Sum-rule bounds on the polarizability of cis-HGeOH

HGeOH is a chain H–Ge–O–H′ with dihedral angle τ (0° is cis), with z pointing from Ge to O and H in the yz plane on the +y side. It has Ge–H = 1.63 Å, Ge–O = 1.80 Å, O–H′ = 0.97 Å, ∠HGeO = 96°, ∠H′OGe = 115° and τ = 0°. Ĥ is the Coulomb Hamiltonian of 8 electrons (34 more are frozen) in 8 orbitals: 14a′² 5a″² 15a′² 16a′² of Hartree–Fock (RHF) in aug-cc-pVDZ, and the 4 virtual combinations spanning their coupled response to an electric field along x. Its rounded integrals define a finite-basis problem, not the continuum one. Energies are in Eh, with totals counted from E(RHF) = −2151.369 Eh. The Fock levels are 14a′ −0.618 (51% on O), 5a″ −0.503 (93% on O), 15a′ −0.485 (57% on O), 16a′ −0.348 (72% on Ge), v₁ 0.032, v₂ 0.248, v₃ 0.248 and v₄ 0.549. Percentages are uncertified weights of orbitals on atoms and, below, of vectors in excitations i → a of the RHF determinant (only the largest are listed).

ψ is the lowest of 900 ¹A′ states (in Cs). An excited state n, at ω above it, has strength s = |⟨n|X|ψ⟩|², where X sums the electrons' coordinates. Bound α_xx = 2Σs/ω in atomic units, from the sums m_k = Σsωᵏ, which are expectation values in ψ, and a sharp floor under ω. Bounds are rounded outwards. Widths are taken from the printed bounds; other table entries, intermediate steps and diagnostics use unrounded values.

X takes ψ into 864 excited ¹A″ states, as 24% 5a″ → v₃, 22% 16a′ → v₂ and 16% 16a′ → v₁. The lowest (98% 16a′ → v₁) has ω ≥ Δ = 0.163. Both ψ and Δ come from an untimed diagonalization, and are then verified. The sums are m₀ = 5.94250, m₁ = 2.82753, m₂ = 1.53760 and m₃ = 0.938952. Putting every ω at Δ gives Unsöld's α_xx ≤ 2m₀/Δ = 11.885/0.163 ≈ 73.0. The mean is a₁ = m₁/m₀ = 0.47581, so by convexity α_xx ≥ 11.885/0.47581 ≈ 24.9. With the variance b₁² = m₂/m₀ − a₁² ≈ 0.03235, the worst case is a 2×2 matrix with elements a₁, b₁ and a* that has one level at Δ. That needs a* = 0.163 + 0.03235/(0.47581 − 0.163) ≈ 0.2664, so α_xx ≤ 11.885/(0.47581 − 0.03235/0.2664) ≈ 33.6. From m₃ the true element is a₂ ≈ 0.6028, and 11.885/(0.47581 − 0.03235/0.6028) ≈ 28.1 is a lower bound again. In general the sums through m_2k fix k Lanczos steps, and α_xx = 2m₀/(a₁ − b₁²/(a₂ − b₂²/…)). As the derivatives of 1/ω alternate in sign, this is too low when cut off after a_k (Gauss), and too high when closed by the a* that puts a pole at Δ (Radau):
k | a_k | b_k | a* | α_xx ≥ | ≤ | width/middle
1 | 0.4758 | 0.1799 | 0.2664 | 24.9 | 33.6 | 30%
2 | 0.6028 | 0.3314 | 0.4895 | 28.1 | 30.5 | 8.2%
3 | 0.9725 | 0.6933 | 1.158 | 29.0 | 30.1 | 3.7%
4 | 1.794 | 0.8451 | 1.286 | 29.45 | 29.88 | 1.4%
5 | 1.856 | 0.9184 | 1.643 | 29.68 | 29.85 | 0.57%
6 | 2.907 | 1.129 | 1.172 | 29.751 | 29.817 | 0.22%
7 | 1.893 | 1.094 | 1.823 | 29.781 | 29.811 | 0.10%
8 | 2.889 | 1.396 | 1.990 | 29.794 | 29.808 | 0.047%
9 | 2.995 | 1.275 | 1.780 | 29.8013 | 29.8068 | 0.018%

The 9 steps take 5 ms. At k = 2, Gauss puts the rounded strengths 3.960 at 0.349 and 1.982 at 0.730, and Radau 0.832 at 0.163, 4.564 at 0.479 and 0.546 at 0.926. The uncertified spectrum's main lines are 0.561 at 0.163 (98% 16a′ → v₁), 1.13 at 0.394 (96% 16a′ → v₂) and 1.82 at 0.482 (71% 5a″ → v₃). Radau's pole at Δ gives 34% of its bound, and the real level 23% of α_xx. The upper side has 28% of the unrounded slack. The oscillator strengths sum to 2m₁ = 5.66, against 8 active electrons.

For comparison, coupled Hartree–Fock with all electrons and all of aug-cc-pVDZ gives α_xx = 32.6 (uncertified). At a frequency ν < 0.163, 2/ω becomes 1/(ω − ν) + 1/(ω + ν). At k = 9, the ν² coefficient of α_xx lies in [383.0, 385.8], and α_xx(ν) in:
ν | k = 1 | k = 2 | k = 9
0.049 | [25.2, 35.5] | [28.6, 31.7] | [30.785, 30.800]
0.098 | [26.0, 44.3] | [30.2, 37.1] | [34.89, 35.01]
0.15 | [27.7, 134.9] | [33.5, 89.1] | [63.7, 71.3]